Two-electron density-matrix bounds for HSeO with O–Se–H at 180°, (7e, 6o)

The model geometry is Cs, with these bond lengths in Å: Se–O 1.67; Se–H 1.50. Angle: H–Se–O 102°. From there the angle O–Se–H is set to 180°. H is the Coulomb Hamiltonian of 7 electrons in the 6 natural orbitals of a ²A″ CASSCF/cc-pVDZ solution, with 18 inner orbitals (14 a′, 4 a″) kept full. This finite model is defined by its integrals in double precision, and its lower bounds say nothing about the continuum.

Orbitals (Cs labels; main atomic weights):
1 (a″): π(Se–O); O 2p 58%, Se 4p 42%
2 (a′): σ(Se–O, Se–H); Se 4p 57%, H 1s 17%
3 (a′): σ(Se–O, Se–H); O 2p 44%, Se 4p 27%
4 (a″): π*(Se–O); Se 4p 58%, O 2p 41%
5 (a′): σ*(Se–O, Se–H); O 2p 34%, H 1s 29%, Se 4s 19%
6 (a′): σ*(Se–O, Se–H); Se 4p 43%, H 1s 22%, non-valence 19%

The determinant Φ with occupations |222100⟩ and unpaired spins up lies at −2474.9824 hartree. E is H's lowest doublet eigenvalue, in millihartree (mEh) from there, and −E will be called the correlation energy. How closely does each positivity condition bound E, and what does it forbid?

Energy bounds are rounded outwards (lower ones down, upper ones up). The gaps and percentages that follow come from the printed numbers, and are rounded down where marked ≥.

⟨H⟩ is linear in the one- and two-electron density matrices (the moments), so its minimum under conditions that every state obeys is a lower bound, here certified in interval arithmetic. The minimizing moments are called the optimum. With annihilators a, occupations n = a†a and their total N, ⟨B†B⟩ ≥ 0 for any linear combination B of monomials aa (D), a†a† (Q) or a†a (G). For aaa (T1) or a†aa (T2), the three-electron terms cancel in ⟨B†B + BB†⟩ ≥ 0. With S_z = S = 1/2, the sum rules are ⟨X(N↑ − 4)⟩ = ⟨X(N↓ − 3)⟩ = ⟨XS₊⟩ = 0 for X = 1 or a†a. They fix 6 ↑↑, 12 ↑↓ and 3 ↓↓ electron pairs, and 1, 6 and 3 hole pairs. The 500 distinct moments fill blocks of these sizes.
operators | A′ | A″
D, Q, ΔS_z = 0 | 20 | 16
D, Q, ΔS_z = ±1 | 7 | 8
G, ΔS_z = 0 | 40 | 32
G, ΔS_z = ±1 | 20 | 16
T1, ΔS_z = ±1/2 | 44 | 46
T1, ΔS_z = ±3/2 | 8 | 12
T2, ΔS_z = ±1/2 | 156 | 150
T2, ΔS_z = ±3/2 | 44 | 46

H couples Φ by V = 144 mEh to a function with occupations |220120⟩ that lies Δ = 605 above it, so those two alone reach about Δ/2 − √(V² + Δ²/4) = −33. Full CI (102 ²A″ functions) gives a state Ψ with the leading weights |222100⟩ 0.893, |220120⟩ 0.033, |121210⟩ 0.029, |211111⟩ 0.013, |202120⟩ 0.012, |112210⟩ 0.0067 and occupations 1.955, 1.946, 1.883, 1.041, 0.151, 0.023. Ψ proves E ≤ −94.433 and is numerically exact, so a lower bound's gap to that is its own slack. Among cheaper upper bounds, CISD (43 functions) gives −90.0, CISDT (84 functions) gives −92.95 and CISDTQ (101 functions) gives −94.431, with excitations counted by orbital occupations.

In the ladder, Pauli caps each spin orbital at one electron. An eigenvalue is the least value of a condition's mean square over B with coefficients of norm 1, and the last column has those below −10⁻⁵ of the next two conditions, at each optimum.
conditions | E ≥ | gap | gap over −E | seconds | eigenvalues
D | −3178 | 3083.567 | 3265% | 0.08 | Q −2.5, G −8.9
D+Pauli | −2755 | 2660.567 | 2817% | 0.07 | Q −1.0, G −4.7
DQ | −363 | 268.567 | 284% | 0.07 | G −0.71, T1 −0.37
DG | −125.7 | 31.267 | 33% | 0.1 | Q −0.10, T1 −0.099
DQG | −101.97 | 7.537 | 8.0% | 0.2 | T1 −0.0079, T2 −0.012
DQG+T1 | −98.71 | 4.277 | 4.5% | 0.3 | T2 −0.0054
DQG+T2 | −95.007 | 0.574 | 0.61% | 1.7 | T1 −0.00070
DQG+T1+T2 | −94.951 | 0.518 | 0.55% | 1.9 | –

D alone lets orbital 2 [σ(Se–O, Se–H)] hold 2.88 electrons, and Pauli closes 14% of the D gap.

The D+Pauli optimum violates Q, for example on orbitals 2 [σ(Se–O, Se–H)] and 5 [σ*(Se–O, Se–H)]. For B = a†₂↑a†₅↑, B†B = (1−n₂↑)(1−n₅↑) = 1 − n₂↑ − n₅↑ + n₂↑n₅↑ has the mean 0.003 in Ψ, but −0.886 in that optimum. In all, Q closes 90% of the D+Pauli gap. Imposing this inequality alone gives E ≥ −2748, or 0.3% of the gain from Q. All of Q on these 2 orbitals gives E ≥ −2622, or 5.6% of that gain.

The DQ optimum violates G, for example on orbitals 1 [π(Se–O)], 3 [σ(Se–O, Se–H)], 4 [π*(Se–O)] and 5, 6 [σ*(Se–O, Se–H)]. Take B₁ = a†₄↓a₁↓, B₂ = a†₃↓a₅↓ and B₃ = a†₅↑a₆↑.
rounded mean of | Ψ | DQ
B₁†B₁ = n₁↓(1−n₄↓) = n₁↓ − n₁↓n₄↓ | 0.954 | 0.622
B₂†B₂ = (1−n₃↓)n₅↓ = n₅↓ − n₃↓n₅↓ | 0.048 | 0.230
B₃†B₃ = (1−n₅↑)n₆↑ = n₆↑ − n₅↑n₆↑ | 0.011 | 0.119
B₁†B₂ = a†₁↓a₄↓a†₃↓a₅↓ = a†₁↓a†₃↓a₅↓a₄↓ | 0.099 | 0.281
B₁†B₃ = a†₁↓a₄↓a†₅↑a₆↑ = a†₁↓a†₅↑a₆↑a₄↓ | −0.003 | −0.284
B₂†B₃ = a†₅↓a₃↓a†₅↑a₆↑ = −a†₅↑a†₅↓a₆↑a₃↓ | −0.002 | 0.138
For B = B₁ − B₂ + B₃, the last column gives ⟨B†B⟩ = 0.622 + 0.230 + 0.119 − 2×0.281 − 2×0.284 − 2×0.138 = −0.435, against 0.813 in Ψ. In all, G closes 97% of the DQ gap. Imposing this 3×3 block alone gives E ≥ −357, or 2.3% of the gain from G. All of G on these 5 orbitals gives E ≥ −201.7, or 62% of that gain.

The DG optimum violates Q, for example on orbitals 1 [π(Se–O)] and 4 [π*(Se–O)]. For B = a†₁↓a†₄↑, B†B = (1−n₁↓)(1−n₄↑) = 1 − n₁↓ − n₄↑ + n₁↓n₄↑ has the rounded mean 0.000 in Ψ, but −0.072 in that optimum. In all, Q closes 76% of the DG gap. Imposing this inequality alone gives E ≥ −121.4, or 18% of the gain from Q. All of Q on these 2 orbitals gives E ≥ −114.6, or 47% of that gain.

The DQG optimum violates T1, for example on orbitals 1 [π(Se–O)] and 4 [π*(Se–O)]. For B = a₄↓a₄↑a₁↓ (braces are anticommutators), {B†, B} = n₁↓n₄↑n₄↓ + (1−n₁↓)(1−n₄↑)(1−n₄↓) = 1 − n₁↓ − n₄↑ − n₄↓ + n₁↓n₄↑ + n₁↓n₄↓ + n₄↑n₄↓ has the mean 0.002 in Ψ, but −0.006 in that optimum. In all, T1 closes 43% of the DQG gap. Imposing this inequality alone gives E ≥ −101.81, or 4.9% of the gain from T1. All of T1 on these 2 orbitals gives E ≥ −101.81, or 4.9% of that gain.

The DQG optimum violates T2, for example on orbitals 1 [π(Se–O)], 4 [π*(Se–O)] and 6 [σ*(Se–O, Se–H)]. For B = a†₆↑a₄↓a₁↓, {B†, B} = n₁↓n₄↓(1−n₆↑) + (1−n₁↓)(1−n₄↓)n₆↑ = n₆↑ + n₁↓n₄↓ − n₁↓n₆↑ − n₄↓n₆↑ has the mean 0.004 in Ψ, but −0.004 in that optimum. In all, T2 closes 92% of the DQG gap. Imposing this inequality alone gives E ≥ −101.89, or 1.1% of the gain from T2. All of T2 on these 3 orbitals gives E ≥ −101.88, or 1.3% of that gain.

The DQG+T1 optimum violates T2, for example on orbitals 1 [π(Se–O)], 3 [σ(Se–O, Se–H)], 4 [π*(Se–O)] and 5 [σ*(Se–O, Se–H)]. Take B₁ = a†₁↑a₃↓a₁↓, B₂ = a†₃↑a₄↓a₁↓ and B₃ = a†₅↑a₄↓a₁↓.
rounded mean of | Ψ | DQG+T1
{B₁†, B₁} = (1−n₁↑)n₁↓n₃↓ + n₁↑(1−n₁↓)(1−n₃↓) = n₁↑ − n₁↑n₁↓ − n₁↑n₃↓ + n₁↓n₃↓ | 0.01380 | 0.01527
{B₂†, B₂} = n₁↓(1−n₃↑)n₄↓ + (1−n₁↓)n₃↑(1−n₄↓) | 0.00168 | 0.00158
{B₃†, B₃} = n₁↓n₄↓(1−n₅↑) + (1−n₁↓)(1−n₄↓)n₅↑ | 0.00183 | 0.00122
{B₁†, B₂} = −[n₁↓ + (1−n₁↓)]a†₃↑a†₃↓a₄↓a₁↑ = −a†₃↑a†₃↓a₄↓a₁↑ | 0.00042 | 0.00021
{B₁†, B₃} = [n₁↓ + (1−n₁↓)]a†₃↓a†₅↑a₄↓a₁↑ = a†₃↓a†₅↑a₄↓a₁↑ | −0.00401 | −0.00441
{B₂†, B₃} = −[n₁↓n₄↓ − (1−n₁↓)(1−n₄↓)]a†₅↑a₃↑ = (1 − n₁↓ − n₄↓)a†₅↑a₃↑ | 0.00003 | 0.00049
For B = B₁ − B₂ + 3B₃, the last column gives ⟨B†B + BB†⟩ = 0.01527 + 0.00158 + 9×0.00122 − 2×0.00021 − 6×0.00441 − 6×0.00049 = −0.00199, against 0.00687 in Ψ. In all, T2 closes 88% of the DQG+T1 gap. Imposing this 3×3 block alone gains next to nothing. All of T2 on these 4 orbitals gains next to nothing.

The optima's moments, here and above, are uncertified. In this selection, n with no arrow counts both spins, and S is an orbital's spin.
rounded mean of | Ψ | DQG+T1+T2 | DQG+T1 | DQG | DQ
n₁ | 1.955 | 1.951 | 1.938 | 1.929 | 1.559
n₂ | 1.946 | 1.945 | 1.942 | 1.939 | 1.699
n₃ | 1.883 | 1.881 | 1.876 | 1.878 | 1.624
n₄ | 1.041 | 1.028 | 1.003 | 0.983 | 0.789
n₅ | 0.151 | 0.170 | 0.214 | 0.240 | 1.080
n₆ | 0.023 | 0.024 | 0.027 | 0.031 | 0.250
a†₅↑a†₅↓a₃↓a₃↑ | −0.171 | −0.170 | −0.166 | −0.162 | −0.142
a†₅↑a†₅↓a₂↓a₂↑ | −0.103 | −0.102 | −0.102 | −0.103 | 0.018
a†₆↑a†₆↓a₃↓a₃↑ | −0.034 | −0.035 | −0.041 | −0.050 | −0.069
S₃·S₅ | −0.018 | −0.017 | −0.019 | −0.020 | −0.019
S₂·S₃ | −0.010 | −0.010 | −0.009 | −0.006 | 0.030

So −94.951 ≤ E ≤ −94.433. CISD provably holds at least 90.0/101.97 ≥ 88.2% of the correlation energy by DQG, and 90.0/94.951 ≥ 94.7% by DQG+T1+T2.